Temple's inequality for a Coulomb-plus-quadratic potential in three dimensions

(a) A particle in three dimensions has H = −∇² + V with V = r²/5 − 4/r (ħ²/2m = 1). E₀ is its lowest energy with angular momentum ℓ = 3. Enclose E₀ from the mean and variance of H in simple states, with a proved bound on the next level.
(b) As in (a), with V = r²/5 − 10/r.
(c) As in (a), with V = r²/5 − 16/r.

Bounds are rounded outwards (lower ones down, upper ones up), ρ is rounded down, and energy variances are rounded up. Gaps and percentages come from the rounded numbers as printed.

(a) Writing ψ = r³Yf(r), with Y a spherical harmonic, makes f a radial function in 9 dimensions, with ∇²f = f″ + 8f′/r and weight r⁸.

Let E₁ be the next level in this sector. The isotonic potential V₀ = 49r²/256 − 343/(64r²) has levels eₙ = (7/16)(4n + 29/4). Since
  r²(V − V₀ + 3/4) = 11r⁴/1280 + 3r²/4 − 4r + 343/64 = (256/343)(r − 343/128)² + 11r⁴/1280 + 5r²/1372 ≥ 0
min–max gives E₁ ≥ 315/64 − 3/4 = 267/64.

If E₁ ≥ ρ, then (H − E₀)(H − ρ) ≥ 0, so a state of mean energy η < ρ and variance σ² gives Temple's bounds η − σ²/(ρ − η) ≤ E₀ ≤ η. Take ρ = 25/6.

For f = (1 − r/6)φ with φ = r² e^(−2r), (H − 3)f = (−r³/30 + r²/5 + 7r/6 − 11 + 25/r − 18/r²)φ. Averaging over the normalized φ², ⟨rⁿ⁺¹⟩/⟨rⁿ⟩ = (n + 13)/4, so ⟨1/r⁴⟩ = 32/1485, ⟨1/r³⟩ = 8/165, ⟨1/r²⟩ = 4/33, ⟨1/r⟩ = 1/3, ⟨r⟩ = 13/4, ⟨r²⟩ = 91/8, ⟨r³⟩ = 1365/32, ⟨r⁴⟩ = 1365/8, ⟨r⁵⟩ = 23205/32 and ⟨r⁶⟩ = 208845/64. Then
  ‖f‖² = ⟨r²/36 − r/3 + 1⟩ = 91/288 − 13/12 + 1 = 67/288
  (f, (H − 3)f) = ⟨r⁴/180 − r³/15 + r²/180 + 3r − 91/6 + 28/r − 18/r²⟩ = 91/96 − 91/32 + 91/1440 + 39/4 − 91/6 + 28/3 − 24/11 = −1549/15840
  ‖(H − 3)f‖² = ⟨r⁶/900 − r⁵/75 − 17r⁴/450 + 6r³/5 − 847r²/180 − 217r/15 + 2582/15 − 592/r + 1021/r² − 900/r³ + 324/r⁴⟩ = 4641/1280 − 1547/160 − 1547/240 + 819/16 − 77077/1440 − 2821/60 + 2582/15 − 592/3 + 4084/33 − 480/11 + 384/55 = 7523/126720
so η = 3 + (−1549/15840)/(67/288) = 9506/3685 and σ² = (7523/126720)/(67/288) − (1549/3685)² < 0.0785. Thus E₀ ≥ 9506/3685 − 0.0785/(25/6 − 9506/3685) > 2.530.

So 2.530 ≤ E₀ ≤ 2.580, a gap of 2.0% of the kinetic energy (2.44). Numerically (uncertified) E₀ ≈ 2.5714. On the same scale the lower bound misses it by 1.7%, and the upper by 0.35%. With the numerical E₁ ≈ 4.458 for ρ, this state would give about 2.5379 (uncertified).

(b) The isotonic potential V₀ = 49r²/256 − 615/(64r²) has levels eₙ = (7/16)(4n + 21/4). Since
  r²(V − V₀ + 21/8) = 11r⁴/1280 + 21r²/8 − 10r + 615/64 = (320/123)(r − 123/64)² + 11r⁴/1280 + 23r²/984 ≥ 0
min–max gives E₁ ≥ 259/64 − 21/8 = 91/64.

Take ρ = 7/5.

For f = φ = e^(−7r/4), (H + 49/16)f = (r²/5 + 4/r)φ. Averaging over the normalized φ², ⟨rⁿ⁺¹⟩/⟨rⁿ⟩ = 2(n + 9)/7, so ⟨1/r²⟩ = 7/32, ⟨1/r⟩ = 7/16, ⟨r⟩ = 18/7, ⟨r²⟩ = 360/49 and ⟨r⁴⟩ = 190080/2401. Then
  (f, (H + 49/16)f) = ⟨r²/5 + 4/r⟩ = 72/49 + 7/4 = 631/196
  ‖(H + 49/16)f‖² = ⟨r⁴/25 + 8r/5 + 16/r²⟩ = 38016/12005 + 144/35 + 7/2 = 258851/24010
so η = −49/16 + 631/196 = 123/784 and σ² = 258851/24010 − (631/196)² < 0.417. Thus E₀ ≥ 123/784 − 0.417/(7/5 − 123/784) > −0.18.

So −0.18 ≤ E₀ ≤ 0.16, a gap of 9.7% of the kinetic energy (3.51). Numerically (uncertified) E₀ ≈ 0.040. On the same scale the lower bound misses it by 6.3%, and the upper by 3.4%. With the numerical E₁ ≈ 2.200 for ρ, this state would give about −0.047 (uncertified).

(c) The Coulomb potential V₀ = −20/r has levels eₙ = −100/(n + 4)². Since
  r(V − V₀ − 11/4) = r³/5 − 11r/4 + 4 = (1/5)r(r − 5/2)² + (r − 2)² ≥ 0
min–max gives E₁ ≥ −4 + 11/4 = −5/4.

Take ρ = −5/4.

For f = φ = e^(−9r/4), (H + 81/16)f = (r²/5 + 2/r)φ. Averaging over the normalized φ², ⟨rⁿ⁺¹⟩/⟨rⁿ⟩ = 2(n + 9)/9, so ⟨1/r²⟩ = 81/224, ⟨1/r⟩ = 9/16, ⟨r⟩ = 2, ⟨r²⟩ = 40/9 and ⟨r⁴⟩ = 7040/243. Then
  (f, (H + 81/16)f) = ⟨r²/5 + 2/r⟩ = 8/9 + 9/8 = 145/72
  ‖(H + 81/16)f‖² = ⟨r⁴/25 + 4r/5 + 4/r²⟩ = 1408/1215 + 8/5 + 81/56 = 286127/68040
so η = −81/16 + 145/72 = −439/144 and σ² = 286127/68040 − (145/72)² < 0.15. Thus E₀ ≥ −439/144 − 0.15/(−5/4 + 439/144) > −3.133.

So −3.133 ≤ E₀ ≤ −3.048, a gap of 1.6% of the kinetic energy (5.45). Numerically (uncertified) E₀ ≈ −3.0859. On the same scale the lower bound misses it by 0.86%, and the upper by 0.70%. With the numerical E₁ ≈ −0.3832 for ρ, this state would give about −3.1049 (uncertified).